Rydberg blockade on a 7×4 array, at detuning Δ = 2

28 atoms sit on a square grid of spacing 1:
  1  2  3  4
  5  6  7  8
  9 10 11 12
 13 14 15 16
 17 18 19 20
 21 22 23 24
 25 26 27 28
A radius of 2.1 blockades 115 pairs. No such pair may be doubly excited. In units of half the Rabi frequency, H = −Σ σˣᵢ − Δk on the allowed configurations, where k counts excited atoms and Δ = 2. Bound the lowest energy E₀.

Bounds, including those on Hψ/ψ, ⟨k⟩ and the cliques' levels, are rounded outwards (lower ones down, upper ones up). Widths come from the printed bounds.

Keeping the blockade only inside the cliques {1,5,6,9}, {2,3,4}, {7,8,11,12}, {10,13,14,15,18}, {16,19,20,24}, {17,21,22,25}, {23,26,27,28} enlarges the space, which can only lower the energy. Each clique is then a superatom whose drive grows as √size, with lowest level −(2 + √(4 + 4×5))/2 > −3.45, −(2 + √(4 + 4×4))/2 > −3.237 and −(2 + √(4 + 4×3))/2 = −3, so E₀ ≥ −3.45 − 5×3.237 − 3 = −22.635.

Off-diagonal elements are ≤ 0, so E₀ ≥ min Hψ/ψ for any ψ > 0 (Barta). The N(k) configurations with k excitations leave at most F(k) atoms free to be excited. Take ψ = 0.72ᵏ. Then Hψ/ψ (last column) is lowest for an excited set that leaves the most free:
k | N | such a set | its free atoms | F | −k/0.72 − 2k − 0.72F ≥
0 | 1 | {} | {1…28} | 28 | −20.16
1 | 28 | {1} | {4,7,8,10…28} | 22 | −19.23
2 | 263 | {1,4} | {10,11,13…28} | 18 | −19.74
3 | 1012 | {1,4,10} | {16,17,19…28} | 12 | −18.81
4 | 1588 | {1,4,10,16} | {17,21,22,23,25,26,27,28} | 8 | −19.32
5 | 876 | {1,4,10,16,17} | {23,26,27,28} | 4 | −19.83
6 | 115 | {1,4,10,16,17,23} | {} | 0 | −20.34
So this ψ gives E₀ ≥ −20.34. From above, ψ = 0.9ᵏ weights the rows by N×0.81ᵏ ≈ 1, 22.7, 173, 538, 684, 305, 32.5. The unrounded weights give ⟨k⟩ ≥ 3.667, so E₀ ≤ −(2 + 2/0.9)⟨k⟩ ≤ −15.48.

Now let ψ be any function of k. Barta gives E₀ ≥ −19.51 if every ratio r(k) = ψ(k+1)/ψ(k) has F(k)r(k) ≤ 19.51 − 2k − k/r(k−1). Rounding each down:
  r(0) = 19.51/28 → 0.6967
  r(1) = (19.51 − 2 − 1/0.6967)/22 → 0.7306
  r(2) = (19.51 − 4 − 2/0.7306)/18 → 0.7095
  r(3) = (19.51 − 6 − 3/0.7095)/12 → 0.7734
  r(4) = (19.51 − 8 − 4/0.7734)/8 → 0.7922
  r(5) = (19.51 − 10 − 5/0.7922)/4 → 0.7996
and finally 19.51 − 12 − 6/0.7996 ≈ 0.0062 ≥ 0. This is a tridiagonal eigenproblem with squared off-diagonals (k+1)F(k) = 28, 44, 54, 48, 40, 24. Rayleigh's upper bound replaces F(k) by its mean (k+1)N(k+1)/N(k), giving 28, 2²×263/28 ≈ 37.6, 3²×1012/263 ≈ 34.6, 4²×1588/1012 ≈ 25.1, 5²×876/1588 ≈ 13.8, 6²×115/876 ≈ 4.73.

Barta's and Rayleigh's bounds, each optimized separately, with parameters counted after symmetry and widths relative to the 4.4644 that driving provably gains below −12:
  ψ(k), from the two tridiagonal eigenvalues (6 parameters): [−19.5088, −15.6579], 86%
  a factor per excited atom (8 parameters): [−20.2048, −16.2039], 90%
  × a function of k (13 parameters): [−18.9237, −16.2346], 60%
  × a factor per free atom (21 parameters, 0.2 s): [−17.4454, −16.3986], 23%
  × pair factors at distance 2 in the blockade graph (60 parameters, 0.4 s): [−16.9402, −16.4247], 12%
  eigenvector (all 3883 configurations): [−16.4645, −16.4644]

Elsewhere ψ(k) gives [−5.52, −5.03] at Δ = −4, [−12.37, −10.04] at Δ = 0 and [−121.19, −120.23] at Δ = 20. For large Δ the ends approach −6Δ − 24/Δ and −6Δ − 4.73/Δ.